Local energies of the spin-½ XXZ bond-alternating chain with a staggered field along z

Each cell n ∈ ℤ has spins aₙ and bₙ of length ½ (ħ = 1), and

H = Σₙ [−(aˣₙbˣₙ + aʸₙbʸₙ) − 0.5 (aᶻₙbᶻₙ + bᶻₙ) + 0.75 (bˣₙaˣₙ₊₁ + bʸₙaʸₙ₊₁) + 0.375 bᶻₙaᶻₙ₊₁ + 0.5 aᶻₙ].

Bound the ground-state energy per cell, e, by Barta's inequality with Jastrow functions.

Bounds are rounded outwards (lower ones down, upper ones and ⟨H⟩ up). Gaps come from the printed bounds.

Turning a₁, b₁, a₃, b₃, … by π about z leaves no positive off-diagonal element. The ground state is then nonnegative, so for any ψ > 0, e is an average of the local energy Hψ/ψ per cell over configurations, and at least its minimum. A pattern lists the sites in the order a₁, b₁, a₂, … and repeats.

For ψ = 1 the local energy is −0.03125 on ↑↑, −0.34375 on ↑↓, −1.34375 on ↓↑, −0.1875 on ↑↑↑↓, −0.90625 on ↑↑↓↑↓↑ and −0.84375 on ↑↑↓↑↓↓, and a search of all patterns finds nothing lower than −1.34375.

For ψ = Πₙ u^(bᶻₙ), lowering aᶻₙ and raising bᶻₙ multiplies ψ by u; lowering bᶻₙ and raising aᶻₙ₊₁, by u⁻¹.

pattern | local energy | at u = 5/3
↑↑ | −0.03125 | −0.0313
↑↓ | 0.53125 − 0.875u | −0.9271
↓↑ | −0.46875 − 0.875u⁻¹ | −0.99375
↑↑↑↓ | 0.25 − 0.4375u | −0.4792
↑↑↓↑↓↓ | −29/96 − (5/12)u⁻¹ − 0.125u | −0.7604

Each piece of the local energy depends on at most two consecutive spins, so a configuration is a path through overlapping words, and the lowest is a cycle. The table shows a few, including the lowest from a search of them all, the pattern ↓↑, so e ≥ −0.99375.

For ψ = Πₙ u^(bᶻₙ) v^(2 aᶻₙbᶻₙ) w^(2 bᶻₙaᶻₙ₊₁), lowering aᶻₙ and raising bᶻₙ multiplies ψ by u w^(−2bᶻₙ₋₁ + 2aᶻₙ₊₁); lowering bᶻₙ and raising aᶻₙ₊₁, by u⁻¹ v^(−2aᶻₙ + 2bᶻₙ₊₁).

pattern | local energy | at u = 2, v = 11/12, w = 4/5
↑↑ | −0.03125 | −0.0313
↑↓ | 0.53125 − 0.5uw² − 0.375uv² | −0.7390
↓↑ | −0.46875 − 0.5u⁻¹w² − 0.375u⁻¹v² | −0.786302
↑↑↑↓ | 0.25 − 0.4375u | −0.6250
↑↑↓↓ | −0.21875 − 0.1875(u⁻¹v⁻² + uv⁻²) | −0.7766
↑↓↓↑ | 0.21875 − 0.25(u⁻¹w⁻² + uw⁻²) | −0.7578
↑↑↓↑↓↓ | −29/96 − 0.25u⁻¹ − (1/6)u⁻¹w² − 0.125uv⁻² | −0.7779

With words of four spins, the search finds no cycle below the pattern ↓↑, so e ≥ −0.7864.

A matrix-product state of bond dimension 32 gives e ≤ −0.75790. Each row below optimizes one factor for every product of z components of its type, but for the conserved total, whose factor affects only ⟨H⟩ and is tuned for that. Distances count places in the order above. The factors printed above were simplified, so a row of the same type can do better. A gap is the distance to −0.75790 as a fraction of |e| ≈ 0.75790.

products | factors | e ≥ | gap | some lowest patterns | ⟨H⟩ in ψ | time without ⟨H⟩
one site | 1 | −0.977 | 29% | ↑↓, ↓↑ | −0.537 | 0.01 s
pairs, distance ≤ 1 | 3 | −0.779 | 2.8% | ↑↓, ↓↑, ↑↑↓↓ | −0.624 | 0.01 s
pairs, distance ≤ 2 | 5 | −0.779 | 2.8% | ↑↓, ↓↑, ↑↑↓↓ | −0.619 | 0.01 s
pairs, distance ≤ 3 | 7 | −0.774 | 2.1% | ↑↓, ↓↑, ↑↑↓↓ | −0.641 | 0.01 s
pairs, distance ≤ 4 | 9 | −0.774 | 2.1% | ↑↓, ↓↑, ↑↑↓↓ | −0.640 | 0.04 s
pairs, distance ≤ 5 | 11 | −0.772 | 1.9% | ↑↓, ↓↑, ↑↓↓↑↓↑ | −0.659 | 0.1 s
pairs, distance ≤ 6 | 13 | −0.772 | 1.9% | ↑↓, ↓↑, ↑↓↓↑↓↑ | not computed | 0.3 s
degree ≤ 4, distance ≤ 2 | 7 | −0.779 | 2.8% | ↑↓, ↓↑, ↑↑↓↓ | −0.659 | 0.01 s
degree ≤ 4, distance ≤ 3 | 15 | −0.7616 | 0.49% | ↑↓, ↓↑, ↑↑↓↓ | −0.699 | 0.04 s

So local energies and that state give −0.7616 ≤ e ≤ −0.75790. The lower bound comes from the optimized factors of the row “degree ≤ 4, distance ≤ 3”, by a separate certificate that is not printed. For comparison, locally translation-invariant density matrices on eight spins give e ≥ −0.75871 (0.3 s), a gap of 0.00081, which is 4.6 times narrower than the 0.00370 of local energies. Altogether, with those density matrices, −0.75871 ≤ e ≤ −0.75790.